Free energy of a spin-1/2 Heisenberg cluster of seven sites

Quantum spins a, b, c, d, e, f, g of size 1/2 have H = ΣJ S·S′ = a·b + b·f + c·d + c·g + 2 (b·c + d·e + f·g). With ħ and Boltzmann's constant 1, bound F = −T ln Z at T = 1.

Bounds are rounded outwards (lower ones down, upper ones up), and the gaps between them come from the printed numbers.

There are 2⁷ = 128 states. With X = S(S + 1) = 3/4, the means mₙ of Hⁿ over them are m₁ = 0, m₂ = ΣJ²XX′/3 = (4×(3/4)² + 3×4×(3/4)²)/3 = 3 and, with no triangles, m₃ = −ΣJ³XX′/6 = −(4×(3/4)² + 3×8×(3/4)²)/6 = −21/8. Exact integer traces give the next ones as 771/32, −1905/32, 5265/16, −321447/256.

Adding angular momenta, b·(a + f) ≥ −1, 2 b·c ≥ −3/2, c·(d + g) ≥ −1, 2 d·e ≥ −3/2 and 2 f·g ≥ −3/2, so H ≥ −13/2. Parallel spins give the ceiling 5/2.

Z/128 is the mean over the spectrum of φ(x) = exp(−x), whose derivatives alternate in sign. A Gauss, Radau or Lobatto rule replaces the spectrum by a few weighted nodes with the same first K moments. It fixes none, one or both of those two ends as nodes, and the others are the roots of an orthogonal polynomial. By Hermite's remainder it overestimates Z if it has a node at −13/2, and otherwise underestimates it.
K = 2: Radau gives (12/181) φ(−13/2) + (169/181) φ(6/13) ≈ 44.10 + 0.59, so F ≥ −8.652.
   Radau gives (25/37) φ(−6/5) + (12/37) φ(5/2) ≈ 2.243 + 0.027, so F ≤ −5.671.
K = 3: Lobatto gives (29/1228) φ(−13/2) + 0.7131 φ(−75/106) + (179/680) φ(5/2) ≈ 15.71 + 1.45 + 0.02, so F ≥ −7.696.
   Gauss, from the roots of 8x² + 7x − 24, gives 0.3776 φ((−7 − √817)/16) + 0.6224 φ((−7 + √817)/16) ≈ 3.490 + 0.162, so F ≤ −6.147.
K = 4: Radau, from the roots of 716x² + 35x − 1875, gives 0.009699 φ(−13/2) + 0.4682 φ(−1.643) + 0.5221 φ(1.594) ≈ 6.451 + 2.421 + 0.106, so F ≥ −7.047.
   Radau, from the roots of 116x² + 329x − 75, gives 0.19515 φ(−3.0483) + 0.61945 φ(0.2121) + (546/2945) φ(5/2) ≈ 4.114 + 0.501 + 0.015, so F ≤ −6.384.
K = 5: Lobatto, from the roots of 129000x² + 247052x − 167475, gives 0.004420 φ(−13/2) + 0.2749 φ(−2.446) + 0.5589 φ(0.5308) + 0.1618 φ(5/2) ≈ 2.940 + 3.173 + 0.329 + 0.013, so F ≥ −6.717.
   Gauss, from the roots of x³ + 2.3892x² − 5.9407x − 4.5426, gives 0.1040 φ(−3.671) + 0.5228 φ(−0.6431) + 0.3732 φ(1.924) ≈ 4.086 + 0.995 + 0.054, so F ≤ −6.488.
K = 6: Radau, from the roots of x³ + 1.3443x² − 5.9918x − 1.8063, gives 0.002205 φ(−13/2) + 0.15978 φ(−3.0928) + 0.5155 φ(−0.2869) + 0.3225 φ(2.035) ≈ 1.467 + 3.521 + 0.687 + 0.042, so F ≥ −6.596.
   Radau, from the roots of x³ + 4.50634x² + 0.0639503x − 5.91142, gives 0.0577563 φ(−4.14722) + 0.3817 φ(−1.387) + 0.4295 φ(1.028) + 0.1310 φ(5/2) ≈ 3.654 + 1.528 + 0.154 + 0.011, so F ≤ −6.528.

Twenty traces took <0.01 s. Gaps are relative to −T ln 128 − F, which is 1.69 at the last row's midpoint, and K = 11 is skipped.
K | F ≥ | F ≤ | gap
6 | −6.596 | −6.528 | 4.0%
7 | −6.559 | −6.541 | 1.1%
8 | −6.5482 | −6.5444 | 0.22%
9 | −6.54564 | −6.54501 | 0.037%
10 | −6.545182 | −6.545098 | 0.0050%
12 | −6.5451101 | −6.5451090 | 6.5×10⁻⁵%
For the lower bound at K = 6, the bond-by-bond floor −15/2 gives −6.633, and the floor −4.91 from a certified diagonalization gives −6.553.

The susceptibility has χT = tr M²e^(−H/T)/Z, with M = ΣSᶻ. The same rules bound that trace, on the spectrum weighted by M², and it is divided by the opposite bound on Z. The mean of M² over all states is ΣX/3 = 7/4, that of M²H is (2/9)ΣJXX′ = 5/4, and higher powers of H give 21/4, 43/8, 3873/128, 895/64. With K = 12:
T | F ≥ | F ≤ | χT ≥ | χT ≤
4 | −19.808 | −19.807 | 1.440 | 1.441
2 | −10.539 | −10.538 | 1.153 | 1.154
1 | −6.546 | −6.545 | 0.705 | 0.706
1/2 | −5.332 | −5.330 | 0.331 | 0.333
1/4 | −5.13 | −5.07 | 0.20 | 0.44